⁸⁴Nb in the p1/2–g9/2 shell model with a quadrupole force

⁸⁴Nb is modelled as three protons and five neutrons outside an inert ⁷⁶Sr core, in the finite basis of the orbits 1p1/2 and 0g9/2 at ε = 0 and 0.9 MeV. They interact only through the force −0.025 MeV·(r₁r₂/b²)² P₂(cos θ₁₂) between distinct nucleons, for oscillator orbitals of length b. Bound the ground-state energy E, the lowest of 10,842 levels.

After allowing for any numerical error, bounds are rounded outwards (lower ones down, upper ones up). Gaps come from the printed numbers.

Diagonal elements of the interaction V, in MeV:
p1/2–p1/2, J = 0, 1: 0, 0
p1/2–g9/2, J = 4, 5: 0, 0 (T = 0) and 0, 0 (T = 1)
g9/2–g9/2, J = 0…9: −0.183, −0.161, −0.119, −0.064, −0.003, 0.053, 0.089, 0.089, 0.033, −0.100
Between J = 0 pairs in p1/2, g9/2, V ≈ [0, 0; 0, −0.183].

Average over all determinants of protons (p1/2)² (g9/2)¹, neutrons (p1/2)² (g9/2)³. Pair counts times means of the unrounded V, isospin 0 then 1, are 1.65·(−0.0167) + 4.35·0.0204 for g9/2–g9/2, with a mean of 0 for the other 22 pairs. With Σε = 3.6, this centroid gives E ≤ 3.67.

H is the sum over 28 pairs of V + (ε₁ + ε₂)/7, whose lowest eigenvalues, with their (J, T), are at least −0.001 (0⁺, 1), −0.001 (1⁺, 0), 0.073 (0⁺, 1) and 0.096 (1⁺, 0). So E ≥ 28·(−0.001) ≥ −0.03. By Yang's bound one pair state holds at most 8·18/(2·24) = 3 pairs, so filling the multiplets gives E ≥ 9·(−0.001) + 9·(−0.001) + 9·0.073 + 1·0.096 ≥ 0.73.

Minimizing ⟨H⟩ over two-body density matrices that obey necessary conditions gives a lower bound. Coupled to good angular momentum, the matrix has 18 entries, with ⟨T²⟩ ≥ 2. D, Q and G require ⟨O†O⟩ ≥ 0 for O = aa, a†a† and a†a, and T1 and T2 require ⟨O†O + OO†⟩ ≥ 0 for a†a†a† and a†a†a, in blocks labelled by the rank, parity and isospin of O. Where a row's optimum clearly violates a block not yet imposed, one is named. The last row gives up isospin averaging, to fix exactly Z = 3 valence protons.
conditions | blocks, largest size | E ≥ | gap | violated eigenvalue | time
D | 14, 2 | −0.001 | 631% | G(1⁺, 0): −11 | 10 ms
DQ | 28, 2 | 1.291 | 374% | G(1⁺, 0): −2.3 | 40 ms
DG | 38, 2 | 2.916 | 50% | T2(9/2⁺, 1/2): −0.048 | 50 ms
DQG | 52, 2 | 2.916 | 50% | T2(9/2⁺, 1/2): −0.048 | 40 ms
+T1 | 93, 5 | 2.916 | 50% | T2(9/2⁺, 1/2): −0.048 | 0.1 s
+T2 | 140, 16 | 2.984 | 37% | – | 0.3 s
+sharp Z | 156, 32 | 3.090 | 16% | – | 0.7 s
From above, Hartree–Fock (0.1 s) gives 3.260 and diagonalization in the better parity sector (5,372 states, 0.4 s) gives 3.168. So 3.090 ≤ E ≤ 3.168 MeV, with the lower bound from the +sharp Z row, whose own certificate isn't printed. Gaps to that upper bound are shares of 0.502 MeV, the trial state's gain below the centroid.

In the trial state, the DQG certificate's squares make up its gap of 0.252 MeV (G 53%, D 47%). Of its 24 G blocks, these matter most. Listed, from unrounded values, are the lowest eigenvalue at the DQ optimum, the MeV lost if the block is dropped, and its squares' value in the trial state.
block | eigenvalue | loss | value
(1⁺, 0) | −2.29 | 0.084 | 0.003
(9⁺, 0) | −1.50 | 0.015 | 0.12
(3⁺, 0) | −1.50 | 0.011 | 0.01

The orbits' occupations (uncertified), and the number of pairs in the fullest J = 0 isotriplet, with I the total spin:
optimum | p1/2 | g9/2 | pairs | ⟨I²⟩
DQ | 3.00 | 5.00 | 17.50 | −749.4
DQG | 4.00 | 4.00 | 3.00 | 0.0
+T1 | 4.00 | 4.00 | 3.00 | 0.0
+T2 | 4.00 | 4.00 | 3.00 | 0.9
Hartree–Fock | 4.00 | 4.00 | 3.00 | 48.3
diagonalization | 4.00 | 4.00 | 3.00 | 2.0

Neighbouring nuclei, with the same H, have these two lower bounds and upper bound:
nucleus | DQG | +T2, proton number fixed exactly | E ≤
⁸²Nb | 1.61 | 1.61 | 1.62
⁸³Nb | 2.25 | 2.30 | 2.33
⁸⁴Nb | 2.91 | 3.09 | 3.17
⁸⁵Nb | 3.66 | 3.97 | 4.04
⁸⁶Nb | 4.49 | 4.96 | 5.10
Removing a neutron from ⁸⁴Nb changes E by −0.87 to −0.76 MeV. E(⁸³Nb) + E(⁸⁵Nb) − 2E(⁸⁴Nb) is between −0.07 and 0.19, which leaves its sign open.